Ising model on the breathing pyrochlore lattice, with J₁, J₂, J₄ and J₅

The infinite breathing pyrochlore lattice has sites (0,0,0), (2,2,0), (2,0,2), (0,2,2), repeated with periods (5,5,0), (5,0,5) and (0,5,5), with metric R² = x² + y² + z². Each site has a spin σ = ±1, and H = Σ J σᵢσⱼ, counting each pair once, with couplings labelled by symmetry class.

class | R² | example | pairs per site
1 | 8 | (0,0,0) to (2,2,0) | 3/2
2 | 18 | (−3,−3,0) to (0,0,0) | 3/2
4 | 50 | (0,0,0) to (−5,5,0) | 3
5 | 58 | (7,−3,0) to (0,0,0) | 3

Bound the ground-state energy per site, E₀, for (J₁, J₂, J₄, J₅) = (−12, −8, 11, 9), (10, −1, −2, −1), (20, −7, 2, 2), (−12, 10, 1, −5) and (6, −1, 1, 1).

With spatial averages C = ⟨σᵢσⱼ⟩, the energy per site is E = (3/2)J₁C₁ + (3/2)J₂C₂ + 3J₄C₄ + 3J₅C₅. An inequality that holds in every state of a small cluster can be averaged over all the cluster's symmetry images. That makes it a linear constraint on these moments in any configuration, periodic or not. Below, a, b, c, … are the values on a cluster's sites, in order, and brackets give the classes of their pairs. Each step adds a constraint that the last optimum violates, and minimizes E again. The steps were picked from a wider search, with the final certificate known.

For (−12, −8, 11, 9), E = −18C₁ − 12C₂ + 33C₄ + 27C₅. Term by term, E ≥ −90 at the moments (C₁, C₂, C₄, C₅) = (1, 1, −1, −1).
On the equilateral triangle a (0,0,0), b (−5,5,0), c (−5,0,5) [all pairs in class 4], ⟨(a+b+c)²⟩ = 3 + 6C₄ ≥ 1, as the sum is odd, so L₁ = 1 + 3C₄ ≥ 0. It was −2 at the last optimum; now linear programming gives E ≥ −68 at (1, 1, −1/3, −1).
On the right triangle a (7,−3,0), b (0,0,0), c (2,2,0) [bc in class 1; ac in 4; ab in 5], (a+b−c)² ≥ 1 gives L₂ = 1 − C₁ − C₄ + C₅ ≥ 0. It was −2/3; now E ≥ −56 at (1/3, 1, −1/3, −1).
On the tetrahedron a (−5,−3,2), b (−3,−3,0), c (0,0,0), d (2,0,2) [ab, cd in 1; bc in 2; da in 5], one of a = b, b = c, c = d, d ≠ a must fail. Their failure rates obey 2(1 − C₁)/2 + (1 − C₂)/2 + (1 + C₅)/2 ≥ 1, or L₃ = 2 − 2C₁ − C₂ + C₅ ≥ 0. It was −2/3; now E ≥ −50 at (0, 1, −1/3, −1).
On a (0,0,0), b (2,2,0), c (2,−5,−3), d (7,0,−3) [ab in 1; cd in 4; bc, da in 5], one of a = b, b ≠ c, c ≠ d, d ≠ a must fail. Their failure rates obey (1 − C₁)/2 + 2(1 + C₅)/2 + (1 + C₄)/2 ≥ 1, or L₄ = 2 − C₁ + C₄ + 2C₅ ≥ 0. It was −1/3; now E ≥ −46 at (1/9, 1, −1/3, −7/9).
On the tetrahedron a (−5,5,0), b (0,0,0), c (−3,0,−3), d (2,5,−3) [bc in 2; ab, cd in 4; da in 5], one of a ≠ b, b = c, c ≠ d, d ≠ a must fail. Their failure rates obey 2(1 + C₄)/2 + (1 − C₂)/2 + (1 + C₅)/2 ≥ 1, or L₅ = 2 − C₂ + 2C₄ + C₅ ≥ 0. It was −4/9; now E ≥ −43 at (1/3, 2/3, −1/3, −2/3).
The certificate is E + 43 = 4L₁ + (21/4)L₃ + (15/2)L₄ + (27/4)L₅, in which no term is negative. From above, a search of periodic cells suggests σ = −1 only at (0,−3,−3), (−3,0,−3), (5,2,−3), (−3,−3,0), (0,0,0), (2,2,0), (5,5,0), (2,0,2), (0,2,2), (−3,5,2), (−3,2,5), (0,5,5), with periods (10,5,−5), (10,−5,5), (5,10,5) (24-site cell). Per cell 12 of 36, 6 of 36, 48 of 72 and 60 of 72 pairs are antiparallel, which matches the optimum, so E₀ = −43.
Relative to the ordering energy (a uniformly random configuration’s energy minus this one’s), 43, the gap went 109%, 58%, 30%, 16%, 7.0%, 0, and dropping one constraint reopens it to 19% (L₁), 16% (L₃), 12% (L₄) or 7.0% (L₅). For general couplings the multipliers are (J₂ + 2J₄ − J₁ − 2J₅)/2 on L₁, (−6J₁ − 3J₂ − 6J₅)/8 on L₃, (3J₂ + 6J₅)/4 on L₄ and (6J₁ − 9J₂ + 6J₅)/8 on L₅. Varying J₄ alone, the proof holds for J₄ ≥ 7. Below 7 the structure is beaten by σ = −1 only where x + y − z ≡ 0, 14 mod 20 (8-site cell), with moments (0, 1, 0, −1).

For (10, −1, −2, −1), E = 15C₁ − (3/2)C₂ − 6C₄ − 3C₅. With L₁ to L₅, E ≥ −51/2 at (−1, 1, 1, 1).
On (0,0,0), (2,2,0), (2,0,2) [all pairs in class 1], (a+b+c)² ≥ 1 gives L₆ = 1 + 3C₁ ≥ 0. It was −2; now E ≥ −31/2 at (−1/3, 1, 1, 1).
On the sites of L₂, (b+c−a)² ≥ 1 gives L₇ = 1 + C₁ − C₄ − C₅ ≥ 0. It was −4/3; now E ≥ −23/2 at (−1/3, 1, 1, −1/3).
On a (−5,2,−3), b (−5,5,0), c (0,0,0), d (0,2,2) [cd in 1; ab in 2; bc, da in 4], one of a = b, b = c, c ≠ d, d = a must fail. Their failure rates obey (1 − C₂)/2 + 2(1 − C₄)/2 + (1 + C₁)/2 ≥ 1, or L₈ = 2 + C₁ − C₂ − 2C₄ ≥ 0. It was −4/3; now E ≥ −19/2 at (−1/3, 1, 1/3, 1/3).
The certificate is E + 19/2 = (7/2)L₆ + 3L₇ + (3/2)L₈. Take σ = −1 only where y ≡ 0 mod 5 (4-site cell). Per cell 4 of 6, 4 of 6, 0 of 12 and 8 of 12 pairs are antiparallel, and the moments are (−1/3, −1/3, 1, −1/3), so E₀ = −19/2.
Relative to the ordering energy, 19/2, the gap went 168%, 63%, 21%, 0, and dropping one constraint reopens it to 74% (L₆), 42% (L₇) or 21% (L₈).

For (20, −7, 2, 2), E = 30C₁ − (21/2)C₂ + 6C₄ + 6C₅. With L₁ to L₈, E ≥ −53/2 at (−1/3, 1, 0, −1).
On the sites of L₂, (a+b+c)² ≥ 1 gives L₉ = 1 + C₁ + C₄ + C₅ ≥ 0. It was −1/3; now E ≥ −49/2 at (−1/3, 1, −1/3, −1/3).
On a (0,−3,−3), b (7,0,−3), c (5,−5,0), d (0,0,0), e (2,2,0), f (2,0,2) [de, df, ef in 1; ad in 2; ac, ae, af, bc, be, cf in a further class 3, with R² = 38; bf, cd in 4; ab, bd, ce in 5], ⟨(b+c+2d+e+f−a)²⟩ = 9 + 10C₁ − 4C₂ + 6C₄ + 4C₅ ≥ 1, so L₁₀ = 4 + 5C₁ − 2C₂ + 3C₄ + 2C₅ ≥ 0. It was −4/3; now E ≥ −45/2 at (−1/3, 1, 1/3, −2/3).
On a (2,2,0), b (2,5,−3), c (−3,0,−3), d (0,0,0) [da in 1; ab, cd in 2; bc in 4], one of a = b, b = c, c = d, d ≠ a must fail. Their failure rates obey 2(1 − C₂)/2 + (1 − C₄)/2 + (1 + C₁)/2 ≥ 1, or L₁₁ = 2 + C₁ − 2C₂ − C₄ ≥ 0. It was −2/3; now E ≥ −21 at (−1/3, 2/3, 1/3, −1).
On the tetrahedron a (0,0,0), b (−3,−3,0), c (−5,−3,2), d (2,0,2) [bc, da in 1; ab in 2; cd in 5], one of a = b, b ≠ c, c ≠ d, d ≠ a must fail. Their failure rates obey (1 − C₂)/2 + 2(1 + C₁)/2 + (1 + C₅)/2 ≥ 1, or L₁₂ = 2 + 2C₁ − C₂ + C₅ ≥ 0. It was −1/3; now E ≥ −125/6 at (−1/3, 7/9, 1/9, −5/9).
On a (5,−5,0), b (7,−3,0), c (0,0,0), d (2,2,0), e (5,−3,2), f (2,0,2), add these lines, whose means follow the arrows:
  ab + ae + be + cd + cf + df → 6C₁
  −2ef → −2C₂
  ac + bd → 2C₄
  ad + bc → 2C₅
Over 2⁶ states the least sum is −4, so L₁₃ = 2 + 3C₁ − C₂ + C₄ + C₅ ≥ 0. It was −2/9; now E ≥ −41/2 at (−1/3, 1, −1/3, 1/3).
The certificate is E + 41/2 = 4L₆ + (9/4)L₁₀ + (9/4)L₁₁ + (3/2)L₁₃. Take σ = −1 only where 2x + z ≡ 0, 2, 5, 11, 14, 16, 17, 19 mod 20 (16-site cell). Per cell 16 of 24, 0 of 24, 32 of 48 and 16 of 48 pairs are antiparallel, which matches the optimum, so E₀ = −41/2.
Relative to the ordering energy, 41/2, the gap went 29%, 20%, 9.8%, 2.4%, 1.6%, 0, and dropping one constraint reopens it to 9.1% (L₆) or 1.6% (L₁₃). Dropping just L₁₀ or L₁₁ costs nothing. The simpler choice of σ = −1 only where y ≡ 0, 7 mod 10 (8-site cell) has moments (−1/3, 1, −1/3, 1), so the certificate's nonzero terms are L₁₀ = 4/3 and L₁₃ = 2/3, and it lies (9/4)·(4/3) + (3/2)·(2/3) = 4 above the lower bound.

For (−12, 10, 1, −5), E = −18C₁ + 15C₂ + 3C₄ − 15C₅. With L₁ to L₁₃, E ≥ −49 at (1, −1, −1/3, 1).
On (0,−3,−3), (7,−3,0), (0,0,0) [ac in 2; ab, bc in 5], (a−b+c)² ≥ 1 gives L₁₄ = 1 + C₂ − 2C₅ ≥ 0. It was −2; now E ≥ −34 at (1, −1, −1/3, 0).
On (−3,0,−3), (−3,−3,0), (0,0,0) [all pairs in class 2], (a+b+c)² ≥ 1 gives L₁₅ = 1 + 3C₂ ≥ 0. It was −2; now E ≥ −29 at (1, −1/3, −1/3, 1/3).
On the sites of L₂, (a−b+c)² ≥ 1 gives L₁₆ = 1 − C₁ + C₄ − C₅ ≥ 0. It was −2/3; now E ≥ −27 at (1, −1/3, 1/3, 1/3).
On the tetrahedron a (0,0,0), b (2,0,2), c (−5,−3,2), d (−3,−3,0) [ab, cd in 1; da in 2; bc in 5], one of a = b, b = c, c = d, d ≠ a must fail. Their failure rates obey 2(1 − C₁)/2 + (1 − C₅)/2 + (1 + C₂)/2 ≥ 1, or L₁₇ = 2 − 2C₁ + C₂ − C₅ ≥ 0. It was −2/3; now E ≥ −22 at (2/3, −1/3, 0, 1/3).
On a (0,−3,−3), b (5,−5,0), c (7,−3,0), d (0,0,0), e (2,2,0) [bc, de in 1; ad in 2; ab, ae in 3; bd, ce in 4; ac, be, cd in 5], ⟨(a+b−c+d−e)²⟩ = 5 − 4C₁ + 2C₂ + 4C₄ − 6C₅ ≥ 1, so L₁₈ = 2 − 2C₁ + C₂ + 2C₄ − 3C₅ ≥ 0. It was −2/3; now E ≥ −21 at (2/3, −1/3, 1/3, 1/3).
On a (0,−3,−3), b (7,0,−3), c (7,−3,0), d (0,0,0), e (2,2,0) [de in 1; ad, bc in 2; ae, be in 3; ce in 4; ab, ac, bd, cd in 5], ⟨(b+c+e−a−d)²⟩ = 5 − 2C₁ + 4C₂ + 2C₄ − 8C₅ ≥ 1, so L₁₉ = 2 − C₁ + 2C₂ + C₄ − 4C₅ ≥ 0. It was −1/3; now E ≥ −103/5 at (11/15, −1/3, 1/5, 1/5).
On (5,−5,0), (0,0,0), (2,0,2) [bc in 1; ac in 3; ab in 4], (a−b+c)² ≥ 1 gives 1 − C₁ − C₄ + C₃ ≥ 0. On (0,0,0), (5,5,0), (2,0,2) [ac in 1; bc in 3; ab in a further class 4′, with R² = 50], (a+b−c)² ≥ 1 gives 1 − C₁ − C₃ + C₄′ ≥ 0. On a (0,−3,−3), b (−3,0,−3), c (−3,−3,0), d (0,0,0), e (2,2,0) [de in 1; ab, ac, ad, bc, bd, cd in 2; ae, be in 3; ce in 4′], ⟨(a+b+c+d−e)²⟩ = 5 − 2C₁ + 12C₂ − 4C₃ − 2C₄′ ≥ 1, so 2 − C₁ + 6C₂ − 2C₃ − C₄′ ≥ 0. Adding these three with weights 3, 1 and 1 cancels C₃ and C₄′ and leaves L₂₀ = 6 − 5C₁ + 6C₂ − 3C₄ ≥ 0. It was −4/15; now E ≥ −81/4 at (3/4, −1/4, 1/4, 1/4).
The certificate is E + 81/4 = (9/4)L₁₇ + 3L₁₈ + (15/16)L₁₉ + (21/16)L₂₀. Take σ = −1 only at (5,2,−3), (2,5,−3), (−3,−3,0), (0,0,0), (2,2,0), (−5,5,0), (2,0,2), (0,2,2), (7,5,2), (5,7,2), (0,−5,5), (2,−3,5), (−5,0,5), (−3,2,5), (0,−3,7), (−3,0,7), with periods (10,10,0), (10,0,10), (0,10,10) (32-site cell). Per cell 6 of 48, 30 of 48, 36 of 96 and 36 of 96 pairs are antiparallel, which matches the optimum, so E₀ = −81/4.
Relative to the ordering energy, 81/4, the gap went 142%, 68%, 43%, 33%, 8.6%, 3.7%, 1.7%, 0, and dropping one constraint reopens it to 2.2% (L₁₇), 3.7% (L₁₈), 1.4% (L₁₉) or 1.7% (L₂₀). As C₅ = 1/4 − (3/4)L₁₇ + (1/2)L₁₈ − (7/16)L₁₉ + (3/16)L₂₀, any configuration within ε of E₀ has 1/4 − (7/15)ε ≤ C₅ ≤ 1/4 + (1/6)ε.

For (6, −1, 1, 1), E = 9C₁ − (3/2)C₂ + 3C₄ + 3C₅. With L₁ to L₂₀, E ≥ −11/2 at (−1/3, 1/3, −1/3, −1/3).
On a (0,−3,−3), b (0,0,0), c (2,2,0), d (5,−3,2), e (2,0,2) [bc, be, ce in 1; ab, de in 2; ac, ae, bd, cd in 3; ad in 4], ⟨(b+c+e−a−d)²⟩ = 5 + 6C₁ − 4C₂ + 2C₄ − 8C₃ ≥ 1, so 2 + 3C₁ − 2C₂ + C₄ − 4C₃ ≥ 0. On a (5,−5,0), b (7,−3,0), c (0,0,0), d (2,2,0), e (2,0,2) [ab, cd, ce, de in 1; ae, be in 3; ac, bd in 4; ad, bc in 5], ⟨(a+b+c+d+e)²⟩ = 5 + 8C₁ + 4C₄ + 4C₅ + 4C₃ ≥ 1, so 1 + 2C₁ + C₄ + C₅ + C₃ ≥ 0. Adding these two with weights 1 and 4 cancels C₃ and leaves L₂₁ = 6 + 11C₁ − 2C₂ + 5C₄ + 4C₅ ≥ 0. It was −4/3; now E ≥ −71/14 at (−1/3, 3/7, 3/7, −19/21).
On a (7,0,−3), b (2,−5,−3), c (2,2,0), d (0,0,0) [cd in 1; ab in 4; bc, da in 5], one of a = b, b ≠ c, c ≠ d, d ≠ a must fail. Their failure rates obey (1 − C₄)/2 + 2(1 + C₅)/2 + (1 + C₁)/2 ≥ 1, or L₂₂ = 2 + C₁ − C₄ + 2C₅ ≥ 0. It was −4/7; now E ≥ −5 at (−1/3, 2/3, 1/3, −2/3).
On (5,2,−3), (0,0,0), (5,5,0) [ac in 2; ab in 3; bc in 4′], (b+c−a)² ≥ 1 gives 1 − C₂ − C₃ + C₄′ ≥ 0. On (0,0,0), (−3,7,0), (−5,0,5) [ac in 4; ab in 5; bc in a further class 7, with R² = 78], (a+b−c)² ≥ 1 gives 1 − C₄ + C₅ − C₇ ≥ 0. On a (−3,−3,0), b (0,0,0), c (2,2,0), d (2,0,2), e (0,2,2) [bc, bd, be, cd, ce, de in 1; ab in 2; ad, ae in 3; ac in 4′], ⟨(b+c+d+e−a)²⟩ = 5 + 12C₁ − 2C₂ − 4C₃ − 2C₄′ ≥ 1, so 2 + 6C₁ − C₂ − 2C₃ − C₄′ ≥ 0. On a (7,−3,0), b (0,0,0), c (2,2,0), d (2,0,2), e (0,2,2) [bc, bd, be, cd, ce, de in 1; ad in 3; ac in 4; ab in 5; ae in 7], ⟨(a+b+c+d+e)²⟩ = 5 + 12C₁ + 2C₄ + 2C₅ + 2C₃ + 2C₇ ≥ 1, so 2 + 6C₁ + C₄ + C₅ + C₃ + C₇ ≥ 0. Adding these four with weights 1, 3, 1 and 3 cancels C₃, C₄′ and C₇ and leaves 12 + 24C₁ − 2C₂ + 6C₅ ≥ 0, or L₂₃ = 6 + 12C₁ − C₂ + 3C₅ ≥ 0. It was −2/3; now E ≥ −39/8 at (−1/3, 3/4, 1/6, −5/12).
The certificate is E + 39/8 = (3/64)L₁₁ + (39/64)L₂₁ + (3/16)L₂₃. Take σ = −1 only at (0,−3,−3), (−3,0,−3), (−3,−3,0), (0,0,0), (−8,2,0), (−5,5,0), (−8,0,2), (0,2,2), (−3,5,2), (5,7,2), (2,−3,5), (−5,0,5), (−3,2,5), (2,7,5), (5,2,7), (2,5,7), with periods (10,10,0), (10,0,10), (0,10,10) (32-site cell). Per cell 30 of 48, 6 of 48, 36 of 96 and 84 of 96 pairs are antiparallel, and the moments are (−1/4, 3/4, 1/4, −3/4), so E₀ = −39/8.
Relative to the ordering energy, 39/8, the gap went 13%, 4.0%, 2.6%, 0, and dropping one constraint reopens it to 13% (L₂₁) or 2.6% (L₂₃). Dropping just L₁₁ costs nothing. The simpler choice of σ = −1 only where 2x + y ≡ 0, 6, 7, 9 mod 10 (8-site cell) has moments (−1/3, −1/3, −1/3, −1/3), so the certificate's nonzero terms are L₁₁ = 8/3 and L₂₃ = 4/3, and it lies (3/64)·(8/3) + (3/16)·(4/3) = 3/8 above the lower bound.

The searches whose results were kept took 1 s.